Building a superpotential for a harmonic trap with a Gaussian dimple, one function at a time

In the continuum in three dimensions, H = −½∇² + V(r) (ħ = 1, unit mass), with V(r) = r²/2 − 20e^(−8r²). Bound the lowest level E with ℓ = 3 and with ℓ = 6 by factorizing H. Errors are relative to the kinetic energy.

Bounds are rounded outwards (lower ones down, upper ones up). Errors come from the printed numbers, unless stated otherwise.

For ℓ = 3 and any φ(r), let A = d/dr − 4/r + φ. On reduced radial functions H = ½A†A + L, where L = V + ½(φ′ + 8φ/r − φ²), so E ≥ inf L (Barta), as A†A ≥ 0. If the solution of Au = 0 has a finite norm and energy, it gives the upper bound ⟨L⟩. Maximizing inf L is a convex problem. Of 33 candidate terms, each step adds the one that does best and can be rounded and proved in interval arithmetic, with near ties going to the shorter formula. A few of the others, picked by rank, are compared with it, using unrounded and uncertified optima. The tables give each step's bounds, L at a few radii, and the time to round and prove the lower bound. Errors are measured from the middle of the node count's interval.

1. Alone, √(0.5 + r) leaves an error of 13%. Using a constant instead would make it 1.7 times as large, and using 1/(5 + r) instead would make it 2.2 times as large. With φ = 1.3√(0.5 + r), L = −0.4225 − 0.845r + 0.5r² + 5.2√(0.5 + r)/r + 0.325/√(0.5 + r) − 20e^(−8r²) ≥ 4.2, tightest at r ≈ 2.1. Here u = r⁴ exp(−13(0.5 + r)^(3/2)/15).
2. Adding r e^(−0.25r²) removes 84% of the error. That gain would be 96% as large with r/√(1 + r²), 8.6% with a constant and under 1% with 1/r. With φ = 37√(0.5 + r)/21 − 1.02r e^(−0.25r²), L = −1369/1764 − 1369r/882 + 0.5r² + 148√(0.5 + r)/(21r) + 37/(84√(0.5 + r)) + 629r√(0.5 + r)e^(−0.25r²)/350 − 4.59e^(−0.25r²) + 0.255r²e^(−0.25r²) − 0.5202r²e^(−0.5r²) − 20e^(−8r²) ≥ 4.451, tightest at r ≈ 1.7 and 2.8. Here u = r⁴ exp(−74(0.5 + r)^(3/2)/63 − 2.04e^(−0.25r²)).
3. Adding r/√(0.25 + r²) removes 69% of the error. That gain would be 80% as large with r e^(−r²), 26% with 1/(5 + r) and under 1% with 1/r. With φ = 2.95√(0.5 + r) − 0.32r e^(−0.25r²) − 2.498r/√(0.25 + r²), φ′ = 1.475/√(0.5 + r) + 0.16(r² − 2)e^(−0.25r²) − 4.996/(1 + 4r²)^(3/2) and L ≥ 4.484, tightest at r ≈ 1.6 and 2.5.
4. Adding r e^(−r) removes 92% of the error. That gain would be 79% as large with r e^(−0.04r²). With φ = 4.92√(0.5 + r) − 0.134r e^(−0.25r²) − 6.7141r/√(0.25 + r²) + 3.0874r e^(−r), φ′ = 2.46/√(0.5 + r) + 0.067(r² − 2)e^(−0.25r²) − 13.4282/(1 + 4r²)^(3/2) + 3.0874(1 − r)e^(−r) and L ≥ 4.4977, tightest at r ≈ 1.3, 2.1 and 3.0.

A validated node count gives 4.49892977 < E < 4.49892978, with a kinetic energy near 2.25.
step | lower | error | upper | error | L(0.9) | L(1.5) | L(2) | L(2.6) | L(3) | time
1 | 4.2 | 13% | 4.561 | 2.8% | 6.30 | 4.57 | 4.20 | 4.47 | 4.96 | 20 ms
2 | 4.451 | 2.1% | 4.5033 | 0.19% | 5.541 | 4.481 | 4.466 | 4.460 | 4.467 | 50 ms
3 | 4.484 | 0.66% | 4.49936 | 0.019% | 4.822 | 4.487 | 4.490 | 4.486 | 4.518 | 90 ms
4 | 4.4977 | 0.055% | 4.4989373 | 0.00033% | 4.5624 | 4.4983 | 4.4979 | 4.4981 | 4.4978 | 0.4 s

Refitting without one term multiplies the final unrounded error by 96 (√(0.5 + r)), 20 (r e^(−0.25r²)), 24 (r/√(0.25 + r²)) and 12 (r e^(−r)). At step 4 the dual optimum (uncertified), the lowest-energy distribution that these terms can't rule out, puts probabilities 0.219, 0.645 and 0.136 at r ≈ 1.33, 2.11 and 3.02. Its ⟨r⟩ ≈ 2.06 and ⟨V⟩ ≈ 2.25 compare with the true 2.06 and 2.25.

For ℓ = 6, L = V + ½(φ′ + 14φ/r − φ²).

1. Alone, √r leaves an error of 6.9%. Using √(0.5 + r) instead would make it 1.2 times as large, and using r/√(0.25 + r²) instead would make it 1.9 times as large. With φ = 1.6√r, L = 11.6/√r − 1.28r + 0.5r² − 20e^(−8r²) ≥ 7.24, tightest at r ≈ 2.6. Here u = r⁷ exp(−16r^(3/2)/15).
2. Adding r e^(−0.5r) removes 97% of the error. That gain would be 99.9% as large with r/(4 + r²). With φ = 2.59√r − 2.213r e^(−0.5r), L = 18.7775/√r − 3.35405r + 0.5r² − 16.5975e^(−0.5r) + 0.55325r e^(−0.5r) + 5.73167r^(3/2) e^(−0.5r) − 2.4486845r²e^(−r) − 20e^(−8r²) ≥ 7.4909, tightest at r ≈ 2.4 and 3.5. Here u = r⁷ exp(−259r^(3/2)/150 − 8.852e^(−0.5r) − 4.426r e^(−0.5r)).
3. Adding r/√(0.25 + r²) removes 46% of the error. That gain would be 79% as large with r e^(−2r). With φ = 2.77√r − 1.76r e^(−0.5r) − 0.6293r/√(0.25 + r²), φ′ = 1.385/√r + 0.88(r − 2)e^(−0.5r) − 1.2586/(1 + 4r²)^(3/2) and L ≥ 7.4951, tightest at r ≈ 2.2 and 3.2.

A validated node count gives 7.4999986 < E < 7.4999987, with a kinetic energy near 3.75.
step | lower | error | upper | error | L(2) | L(2.2) | L(2.7) | L(3.2) | L(4) | time
1 | 7.24 | 6.9% | 7.554 | 1.4% | 7.64 | 7.42 | 7.25 | 7.51 | 8.68 | 10 ms
2 | 7.4909 | 0.24% | 7.50023 | 0.0062% | 7.5091 | 7.4937 | 7.4937 | 7.4926 | 7.5138 | 60 ms
3 | 7.4951 | 0.13% | 7.500057 | 0.0016% | 7.4985 | 7.4952 | 7.4974 | 7.4952 | 7.5472 | 90 ms

At step 3 the dual optimum (uncertified), the lowest-energy distribution that these terms can't rule out, puts probabilities 0.0008, 0.5019 and 0.4973 at r ≈ 0.304, 2.21 and 3.19. Its ⟨r⟩ ≈ 2.70 and ⟨V⟩ ≈ 3.75 compare with the true 2.69 and 3.75.

These factorizations alone put the excitation energy between 2.9961 and 3.0024.